Adding strictly correlated electrons to 6 sites of a simple cubic lattice

A finite lattice model has any number of electrons, at most two per site. The sites are A (0,1,0), B (0,0,1), C (3,1,0), D (3,0,1), E (3,1,1), F (3,2,1). The Coulomb pair energy 100/r is rounded to w = 100, 71, 50, 33, 32, 30, 28 at squared distances r² = 1, 2, 4, 9, 10, 11, 13. A pair on one site has w = 200. For 0 ≤ x ≤ 1 the mean occupations are ρ = A x, B x, C 0.75, D 0.7, E 1.25, F 0.4 + x. A plan is a mixture of configurations (lists of occupied sites) with these means, and V(x) is the least mean repulsion of any plan.

The pair energies are
    A   B   C   D   E   F
A 200  71  33  30  32  30
B     200  30  33  32  28
C         200  71 100  71
D             200 100  50
E                 200 100
F                     200

Lower bounds. For a potential u on the sites, let c be the least of repulsion minus summed u over the 729 configurations. Averaging over a plan gives V(x) ≥ c + Σ u_i ρ_i(x), a line of slope u_A + u_B + u_F. Each u below is optimal at the stated x, and a configuration that attains c is in brackets.
1. At x = 0, u = (92, 90, 242, 221, 350, 221) has c = 342 − 884 = −542 (ADEF) and Σuρ = 862.1 + 403x, so V ≥ 320.1 + 403x.
2. At x = 1, u = (226, 222, 376, 334, 514, 479) has c = 1290 − 2630 = −1340 (ABCDEFF) and Σuρ = 1349.9 + 927x, so V ≥ 9.9 + 927x.
3. Lines 1 and 2 cross at x ≈ 0.59, where u = (165, 163, 275, 254, 406, 273) has c = 657 − 1413 = −756 (ABEEF) and Σuρ = 1000.75 + 601x, so V ≥ 244.75 + 601x.
4. Lines 1 and 3 cross at x ≈ 0.38, where u = (125, 123, 275, 254, 406, 273) has c = 617 − 1333 = −716 (ACDEF) and Σuρ = 1000.75 + 521x, so V ≥ 284.75 + 521x.
5. Lines 2 and 3 cross at x ≈ 0.72, where u = (196, 194, 332, 290, 468, 435) has c = 811 − 1915 = −1104 (ABCDEF) and Σuρ = 1211 + 825x, so V ≥ 107 + 825x.
6. Lines 1 and 4 cross at x ≈ 0.30, where u = (95, 94, 245, 225, 354, 221) has c = 366 − 919 = −553 (ACDE) and Σuρ = 872.15 + 410x, so V ≥ 319.15 + 410x.
7. Lines 3 and 5 cross at x ≈ 0.61, where u = (165, 163, 294, 254, 425, 399) has c = 657 − 1577 = −920 (ABEEF) and Σuρ = 1089.15 + 727x, so V ≥ 169.15 + 727x.
8. Lines 2 and 5 cross at x ≈ 0.95, where u = (198, 194, 348, 306, 486, 451) has c = 811 − 1983 = −1172 (ABCDEF) and Σuρ = 1263.1 + 843x, so V ≥ 91.1 + 843x.
9. Lines 1 and 6 cross at x ≈ 0.14, where u = (92, 93, 242, 224, 353, 221) has c = 342 − 890 = −548 (ADEF) and Σuρ = 867.95 + 406x, so V ≥ 319.95 + 406x.
10. Lines 4 and 6 cross at x ≈ 0.31, where u = (125, 123, 275, 254, 384, 251) has c = 617 − 1289 = −672 (ACDEF) and Σuρ = 964.45 + 499x, so V ≥ 292.45 + 499x.
11. Lines 5 and 7 cross at x ≈ 0.63, where u = (196, 194, 326, 284, 456, 429) has c = 811 − 1885 = −1074 (ABCDEF) and Σuρ = 1184.9 + 819x, so V ≥ 110.9 + 819x.
12. Lines 5 and 8 cross at x ≈ 0.88, where u = (198, 194, 334, 292, 472, 437) has c = 811 − 1927 = −1116 (ABCDEF) and Σuρ = 1219.7 + 829x, so V ≥ 103.7 + 829x.
13. Lines 6 and 9 cross at x = 0.2, where u = (93, 94, 243, 225, 354, 221) has c = 342 − 893 = −551 (ADEF) and Σuρ = 870.65 + 408x, so V ≥ 319.65 + 408x.
14. Lines 7 and 11 cross at x ≈ 0.63, where u = (166, 164, 294, 254, 424, 399) has c = 527 − 1447 = −920 (ABCEF) and Σuρ = 1087.9 + 729x, so V ≥ 167.9 + 729x.

Upper bounds. At both ends, and wherever the highest line changes, a plan attains it:
x = 0: 0.35 CDE + 0.25 CEE + 0.25 DEF + 0.1 CDEF + 0.05 CEF costs 0.35·271 + 0.25·400 + 0.25·250 + 0.1·492 + 0.05·271 = 320.1.
Lines 1 and 9, x = 0.15/3 = 0.05: 0.3 CDE + 0.25 CEE + 0.2 DEF + 0.15 CDEF + 0.05 ADEF + 0.05 BCEF costs 0.3·271 + 0.25·400 + 0.2·250 + 0.15·492 + 0.05·342 + 0.05·361 = 340.25.
Lines 9 and 13, x = 0.3/2 = 0.15: 0.25 CDEF + 0.25 CEE + 0.2 CDE + 0.15 ADEF + 0.1 BDEF + 0.05 BCEF costs 0.25·492 + 0.25·400 + 0.2·271 + 0.15·342 + 0.1·343 + 0.05·361 = 380.85.
Lines 13 and 6, x = 0.5/2 = 0.25: 0.35 CDEF + 0.25 ADEF + 0.2 BCEE + 0.1 CDE + 0.05 BCEF + 0.05 CEE costs 0.35·492 + 0.25·342 + 0.2·494 + 0.1·271 + 0.05·361 + 0.05·400 = 421.65.
Lines 6 and 10, x = 26.7/89 = 0.3: 0.4 CDEF + 0.25 ADEF + 0.25 BCEE + 0.05 ACDE + 0.05 BCEF costs 0.4·492 + 0.25·342 + 0.25·494 + 0.05·366 + 0.05·361 = 442.15.
Lines 10 and 4, x = 7.7/22 = 0.35: 0.3 CDEF + 0.25 ADEF + 0.25 BCEE + 0.1 ACDEF + 0.05 BCDEF + 0.05 BCEF costs 0.3·492 + 0.25·342 + 0.25·494 + 0.1·617 + 0.05·615 + 0.05·361 = 467.1.
Lines 4 and 3, x = 40/80 = 0.5: 0.4 ACDEF + 0.2 BCDEF + 0.15 BEEF + 0.1 ADEF + 0.1 BCEE + 0.05 BCEF costs 0.4·617 + 0.2·615 + 0.15·492 + 0.1·342 + 0.1·494 + 0.05·361 = 545.25.
Lines 3 and 7, x = 75.6/126 = 0.6: 0.4 ACDEF + 0.3 BCDEF + 0.2 ABEEF + 0.05 BCEF + 0.05 BEEF costs 0.4·617 + 0.3·615 + 0.2·657 + 0.05·361 + 0.05·492 = 605.35.
Lines 7 and 14, x = 1.25/2 = 0.625: 0.375 ACDEF + 0.325 BCDEF + 0.25 ABEEF + 0.025 BCEF + 0.025 BCEFF costs 0.375·617 + 0.325·615 + 0.25·657 + 0.025·361 + 0.025·760 = 623.525.
Lines 14 and 11, x = 57/90 = 19/30: 11/30 ACDEF + 1/3 BCDEF + 0.25 ABEEF + 1/30 BCEFF + 1/60 ABCEF costs (11/30)·617 + (1/3)·615 + 0.25·657 + (1/30)·760 + (1/60)·527 = 629.6.
Lines 11 and 5, x = 3.9/6 = 0.65: 0.35 ACDEF + 0.3 BCDEF + 0.25 ABEEF + 0.05 ABCDEF + 0.05 BCEFF costs 0.35·617 + 0.3·615 + 0.25·657 + 0.05·811 + 0.05·760 = 643.25.
Lines 5 and 12, x = 3.3/4 = 0.825: 0.35 ABCDEF + 0.175 ABDEFF + 0.175 ACDEF + 0.175 BCEEF + 0.075 ABEEF + 0.05 ABCEFF costs 0.35·811 + 0.175·914 + 0.175·617 + 0.175·793 + 0.075·657 + 0.05·956 = 787.625.
Lines 12 and 8, x = 12.6/14 = 0.9: 0.35 ABCDEF + 0.25 ABDEFF + 0.15 ABCEEF + 0.1 ACDEF + 0.1 BCEEF + 0.05 ABCEFF costs 0.35·811 + 0.25·914 + 0.15·991 + 0.1·617 + 0.1·793 + 0.05·956 = 849.8.
Lines 8 and 2, x = 81.2/84 = 29/30: 23/60 ABCDEF + 0.25 ABCEEF + 0.25 ABDEFF + 0.05 ABCEFF + 1/30 ACDEFF + 1/30 BCDEFF costs (23/60)·811 + 0.25·991 + 0.25·914 + 0.05·956 + (1/30)·1068 + (1/30)·1064 = 906.
x = 1: 0.35 ABCDEF + 0.25 ABCEEF + 0.25 ABDEFF + 0.1 ABCDEFF + 0.05 ABCEFF costs 0.35·811 + 0.25·991 + 0.25·914 + 0.1·1290 + 0.05·956 = 936.9.
Mixing neighbouring plans attains it in between, so V is exact throughout. Its greatest sag below its end-to-end chord is 84.83, and relative to that the largest gap was 49% with 2 lines, 28% with 3 or 4, 2.2% with 5 or 6, 1.5% with 7, 1.0% with 8 or 9, 0.28% with 10 or 11, 0.12% with 12 and 0.019% with 13.

At a kink two potentials are optimal, so their difference stops a combination of counts n from fluctuating:
x | slope | in every optimal plan
0.05 | 403 → 406 | n(BDE) = 2
0.15 | 406 → 408 | n(ABCDE) = 3
0.25 | 408 → 410 | n(AC) = 1
0.3 | 410 → 499 | 30n(ACEF) + 29n(BD) = 119
0.35 | 499 → 521 | n(EF) = 2
0.5 | 521 → 601 | n(AB) = 1
0.6 | 601 → 727 | 126n(F) + 19n(CE) = 164
0.625 | 727 → 729 | n(AB) − n(E) = 0
19/30 | 729 → 819 | 16n(CE) + 15n(ABDF) = 77
0.65 | 819 → 825 | 2n(E) + n(CDF) = 5
0.825 | 825 → 829 | 2n(E) + n(ACDF) = 6
0.9 | 829 → 843 | n(CDEF) = 4
29/30 | 843 → 927 | n(ABCDEF) = 6
For any bias b between 601 and 727, V(x) − bx is least at x = 0.6. Of the slope's overall rise of 524, the kinks where the total number is sharp carry 89 at x = 0.3 (four electrons), 90 at x = 19/30 (five electrons) and 84 at x = 29/30 (six electrons).